OHe⁹⁺ at a bond length of 0.8, lowest δ state: bounding the mean square of z from both sides by a moment bootstrap

An electron moves around two fixed nuclei on the z axis: A, of charge 8, at z = −0.4, and B, of charge 2, at z = 0.4. Its distances are a from A and b from B. E is the lowest level with angular momentum 2 about the z axis. In atomic units, without the constant Coulomb energy between A and B,
  H = −∇²/2 + V, with V = −8/a − 2/b.
Take it as known from a trial state that E ≤ −5.11212. The trial state's other means are not bounds, however. The task is to bound the mean square of z in the exact state, without a basis set.

Use the prolate spheroidal coordinates λ = 5(a + b)/4 and μ = 5(a − b)/4, and let p = λ² − μ², so that λ ≥ 1, −1 ≤ μ ≤ 1 and V = 15μ/p − 25λ/p. The lowest state is unique and has no nodes beyond those that its symmetry forces, so it is χ times a function of λ and μ, where χ = (x + iy)². As ∇²χ = 0, ∇²(χf) = χΔf, where Δf = ∇²f + 2∇χ·∇f/χ. Then
  |∇λ|² = 25(λ² − 1)/(4p), |∇μ|² = 25(1 − μ²)/(4p), ∇λ·∇μ = 0, Δλ = 75λ/(2p), Δμ = −75μ/(2p).
The quantity to bound is the mean of O = 4λ²μ²/25. In the trial state, which comes from a large variational calculation, this mean is about 0.31 (computed).

Let ψ be the lowest state, ⟨X⟩ the mean of X with weight |ψ|², and g = ∇ ln(ψ/χ). For any function f, ⟨f(H − E)⟩ = 0, which after integrating by parts reads
  ⟨f|g|²/2 + f(V − E) − Δf/4⟩ = 0.
For any vector field Y, integrating by parts gives
  ⟨Y·g + div Y/2⟩ = 0,
where div includes the weight |χ|², so that div(h∇v) = ∇h·∇v + hΔv. Here Y and ∇f must stay bounded near the charges, have no jumps, and grow at most like a power, so that no boundary term is left. The bootstrap keeps a few of these identities, forgets that they come from a wave function, and allows any probability distribution of the configuration and of g that satisfies them. The bound is the most extreme mean of any allowed distribution. An identity that this distribution already satisfies can't improve it alone. One that it violates may not either, if other distributions tie with it. To prove a bound, add the identities with multipliers, so that f and Y become sums. Completing the square in g gives
  ⟨f(V − E) − Δf/4 + div Y/2 − |Y|²/(2f)⟩ ≤ 0, provided that f ≥ 0.
As f ≥ 0, this stays true with E raised to −5.11212. Call the function in these brackets U. Then if O + U ≥ C everywhere, ⟨O⟩ ≥ C, and if O − U ≤ C everywhere, ⟨O⟩ ≤ C. “Proved” means that this was verified rigorously for all configurations by Bernstein subdivision. Proved bounds are rounded outwards. Limits are for ε → 0⁺, and a vanishing probability can still add to a mean that is large there. The distributions are rounded, so they meet even the kept identities only to within about 3% of their terms.

Each round scans a list of 26 simple identities for single additions, taking each f with its matching Y. It also looks for groups, by adding all the identities up to some degree and, if they gain, dropping the least useful in turn. It sets aside additions that gain too little, are numerically doubtful, or would bring more than 6 new identities or 14 in all. Of the rest it keeps the one with the largest estimate of ln(old gap/new gap)/(n + 1), even if another has a better bound. Here n is the number of identities added, and the gap is to the trial state's mean of O. Any other additions shown are picked afterwards, and only if their bounds are worse and don't nearly tie. The tests on the distributions also come afterwards, and play no part in the choice.

First the lower bound. Start with (1) and (2):
  (1) f = 1: ⟨|g|²⟩/2 + 15⟨μ/p⟩ − 25⟨λ/p⟩ − E = 0.
  (2) Y = ∇λ: ⟨∇λ·g⟩ + 75⟨λ/p⟩/4 = 0.
These alone give nothing beyond the range of O itself (computed).

Round 1. Some of the candidate identities:
  (3) Y = ∇μ: ⟨∇μ·g⟩ − 75⟨μ/p⟩/4 = 0.
  (4) Y = μ∇μ: ⟨μ∇μ·g⟩ + 25⟨1/p⟩/8 − 175⟨μ²/p⟩/8 = 0.
  (5) f = λ: ⟨λ|g|²⟩/2 − 75⟨λ/p⟩/8 − 25⟨λ²/p⟩ + 15⟨λμ/p⟩ − E⟨λ⟩ = 0.
  (6) f = μ²: ⟨μ²|g|²⟩/2 − 25⟨1/p⟩/8 + 175⟨μ²/p⟩/8 − 25⟨λμ²/p⟩ + 15⟨μ³/p⟩ − E⟨μ²⟩ = 0.
  (7) Y = μ²∇μ: ⟨μ²∇μ·g⟩ + 25⟨μ/p⟩/4 − 25⟨μ³/p⟩ = 0.
  (8) Y = λ∇λ: ⟨λ∇λ·g⟩ + 175⟨λ²/p⟩/8 − 25⟨1/p⟩/8 = 0.
  (9) f = λ²: ⟨λ²|g|²⟩/2 + 25⟨1/p⟩/8 − 175⟨λ²/p⟩/8 − 25⟨λ³/p⟩ + 15⟨λ²μ/p⟩ − E⟨λ²⟩ = 0.
Adding identities to those kept so far would give (computed):
  (5) and (8): no gain (meaning under about 1% of what is left to gain)
  (3), (4), (5), (6), (7) and (9): ⟨O⟩ ≥ 0.20
  (3): no gain
Keep (3), (4), (5), (6), (7) and (9). Leaving one of them out would give, for example (computed):
  (3), (4), (5), (6) and (7) alone: ⟨O⟩ ≥ 0.13
  (3), (4), (5), (6) and (9) alone: ⟨O⟩ ≥ 0.10
With f = 4.925 − 0.11λ + 0.01λ² − 0.43μ² and Y = 5.75∇λ + (3.8 − 0.7μ − 0.4μ²)∇μ, ⟨O⟩ ≥ 0.191 is proved.
The allowed distribution with the smallest ⟨O⟩ is about this one (computed), which no wave function has:
  probability 0.454 at λ = 2.13, μ = −0.25 (0.75 from A), with g = −1.22∇λ − 0.839∇μ
  probability 0.41 at λ = 4.26, μ = 0.02 (1.7 from B), with g = −1.24∇λ − 0.816∇μ
  probability 0.089 at λ = 2.74, μ = −1 (on the axis, 0.70 from A), with g = −1.35∇λ − 0.96∇μ
  probability 0.047 at λ = 3, μ = 1 (on the axis, 0.80 from B), with g = −1.35∇λ − 0.635∇μ

Round 2. Some of the candidate identities, tested on this distribution with E = −5.11212:
  (10) Y = λ²μ∇λ: ⟨λ²μ∇λ·g⟩ + 25⟨λ³μ/p⟩ − 25⟨λμ/p⟩/4 = 0.
    Here the left side is 4.08 − 8.32 + 0.45 ≈ −3.79.
  (11) Y = μ∇λ: ⟨μ∇λ·g⟩ + 75⟨λμ/p⟩/4 = 0.
    Here the left side is 0.98 − 1.35 ≈ −0.37.
  (12) f = μ: ⟨μ|g|²⟩/2 + 75⟨μ/p⟩/8 − 25⟨λμ/p⟩ + 15⟨μ²/p⟩ − E⟨μ⟩ = 0.
    Here the left side is −0.67 − 0.31 + 1.80 + 0.39 − 0.75 ≈ 0.46.
  (13) Y = λ∇μ: ⟨λ∇μ·g⟩ − 75⟨λμ/p⟩/4 = 0.
    Here the left side is −1.55 + 1.35 ≈ −0.20.
Adding identities to those kept so far would give (computed):
  (10): ⟨O⟩ ≥ 0.219
  (11): ⟨O⟩ ≥ 0.212
  (11) and (12): ⟨O⟩ ≥ 0.212
  (13): ⟨O⟩ ≥ 0.207
Keep (10). With f = 4.643 − 0.104λ + 0.01λ² − 0.4μ² and Y = (5.413 − 0.01λ²μ)∇λ + (3.54 − 0.63μ − 0.36μ²)∇μ, ⟨O⟩ ≥ 0.215 is proved.
One more round was tried, but did not end in a better proved bound.

Now the upper bound. Start with (1) and (2).
No bound is found with these alone, so the search first adds (9) and (14):
  (14) Y = λ²∇λ: ⟨λ²∇λ·g⟩ + 25⟨λ³/p⟩ − 25⟨λ/p⟩/4 = 0.
With f = 0.07λ² − 0.07 and Y = (0.03 + 0.06λ²)∇λ, ⟨O⟩ ≤ 3.4 is proved.

Round 1. Some of the candidate identities:
  (15) Y = λ²μ∇μ: ⟨λ²μ∇μ·g⟩ + 25⟨λ²/p⟩/8 − 175⟨λ²μ²/p⟩/8 = 0.
Adding identities to those kept so far would give (computed):
  (15): ⟨O⟩ ≤ 1.1
  (3): ⟨O⟩ ≤ 3.2
  (13): ⟨O⟩ ≤ 2.5
Keep (15). With f = 0.06λ² − 0.05 and Y = (0.1 + 0.05λ²)∇λ − 0.14λ²μ∇μ, ⟨O⟩ ≤ 1.15 is proved.

Round 2. Some of the candidate identities:
  (16) f = λμ²: ⟨λμ²|g|²⟩/2 − 25⟨λ/p⟩/8 + 25⟨λμ²/p⟩/2 − 25⟨λ²μ²/p⟩ + 15⟨λμ³/p⟩ − E⟨λμ²⟩ = 0.
  (17) f = λ³: ⟨λ³|g|²⟩/2 + 75⟨λ/p⟩/8 − 75⟨λ³/p⟩/2 − 25⟨λ⁴/p⟩ + 15⟨λ³μ/p⟩ − E⟨λ³⟩ = 0.
Adding identities to those kept so far would give (computed):
  (11) and (12): ⟨O⟩ ≤ 1.08
  (6), (16) and (17): ⟨O⟩ ≤ 0.61
  (4): ⟨O⟩ ≤ 1.08
  (5) and (8): ⟨O⟩ ≤ 0.95
  (3): ⟨O⟩ ≤ 1.03
Keep (6), (16) and (17). Leaving one of them out would give, for example (computed):
  (6) and (16) alone: ⟨O⟩ ≤ 0.99
  (6) and (17) alone: ⟨O⟩ ≤ 0.84
With f = 0.003 + 0.0211λ² − 0.2μ² + 0.002λ³ + 0.18λμ² and Y = (0.04 + 0.04λ²)∇λ − 0.111λ²μ∇μ, ⟨O⟩ ≤ 0.63 is proved.
The allowed distribution with the largest ⟨O⟩ is about this one (computed), which no wave function has:
  probability 0.642 at λ = 3.18, μ = −0.25 (1.2 from A), with g = −1.46∇λ − 0.923∇μ
  probability 0.29 at λ = 1.8, μ = −0.64 (0.46 from A), with g = −1.27∇λ − 1.72∇μ
  probability 0.065 at λ = 6.8, μ = −1 (on the axis, 2.3 from A), with g = −0.718∇λ − 1.95∇μ
  probability 0.003 at λ = 1, μ = −0.82 (between A and B, 0.072 from A), with g = −6.32∇λ − 7.19∇μ

Round 3. Some of the candidate identities, tested on this distribution with E = −5.11212:
  (13) as above.
    Here the left side is −2.40 + 3.49 ≈ 1.09.
  (4) as above.
    Here the left side is 0.61 + 0.55 − 1.17 ≈ −0.01.
  (11) as above.
    Here the left side is 2.79 − 3.49 ≈ −0.70.
  (3) as above.
    Here the left side is −1.13 + 1.70 ≈ 0.57.
Adding identities to those kept so far would give (computed):
  (13): ⟨O⟩ ≤ 0.50
  (4): no gain
  (11): ⟨O⟩ ≤ 0.59
  (3) and (4): ⟨O⟩ ≤ 0.42
  (3): ⟨O⟩ ≤ 0.57
Keep (3) and (4). With f = 4.792 − 0.015λ² − 0.18μ² + 0.0034λ³ + 0.19λμ² and Y = (5.851 + 0.01λ²)∇λ + (4 − 0.8μ − 0.03λ²μ)∇μ, ⟨O⟩ ≤ 0.425 is proved.
The allowed distribution with the largest ⟨O⟩ is about this one (computed), which no wave function has:
  probability 0.485 at λ = 2.23, μ = −0.3 (0.77 from A), with g = −1.24∇λ − 0.897∇μ
  probability 0.39 at λ = 4.08, μ = −0.13 (1.6 from A), with g = −1.26∇λ − 0.872∇μ
  probability 0.065 at λ = 2.93, μ = −1 (on the axis, 0.77 from A), with g = −1.16∇λ − 0.987∇μ
  probability 0.044 at λ = 6.2, μ = −1 (on the axis, 2.1 from A), with g = −1.04∇λ − 0.988∇μ
  probability 0.016 at λ = 1.7, μ = 1 (on the axis, 0.28 from B), with g = −1.2∇λ − 0.634∇μ

Round 4. Some of the candidate identities, tested on this distribution with E = −5.11212:
  (12) as above.
    Here the left side is −1.23 − 0.32 + 2.42 + 0.41 − 1.48 ≈ −0.20.
  (11) as above.
    Here the left side is 1.93 − 1.82 ≈ 0.11.
  (18) f = λμ: ⟨λμ|g|²⟩/2 + 15⟨λμ²/p⟩ − 25⟨λ²μ/p⟩ − E⟨λμ⟩ = 0.
    Here the left side is −4.02 + 1.03 + 7.33 − 4.95 ≈ −0.61.
  (19) Y = λμ∇λ: ⟨λμ∇λ·g⟩ + 175⟨λ²μ/p⟩/8 − 25⟨μ/p⟩/8 = 0.
    Here the left side is 6.53 − 6.41 + 0.11 ≈ 0.23.
  (20) Y = μ²∇λ: ⟨μ²∇λ·g⟩ + 75⟨λμ²/p⟩/4 = 0.
    Here the left side is −1.20 + 1.28 ≈ 0.08.
  (8) as above.
    Here the left side is −22.0 + 22.5 − 0.4 ≈ 0.1.
Adding identities to those kept so far would give (computed):
  (11) and (12): ⟨O⟩ ≤ 0.392
  (18) and (19): ⟨O⟩ ≤ 0.373
  (20): ⟨O⟩ ≤ 0.399
  (8): ⟨O⟩ ≤ 0.415
Keep (18) and (19). Leaving one of them out would give, for example (computed):
  (18) alone: ⟨O⟩ ≤ 0.415
  (19) alone: ⟨O⟩ ≤ 0.419
With f = 2.101 + 0.01515λ² − 0.204λμ − 0.32μ² + 0.0027λ³ + 0.18λμ² and Y = (2.572 + 0.043λ² − 0.27λμ)∇λ + (1.7 − 0.5μ − 0.0943λ²μ)∇μ, ⟨O⟩ ≤ 0.377 is proved.

Together, 0.215 ≤ ⟨O⟩ ≤ 0.377.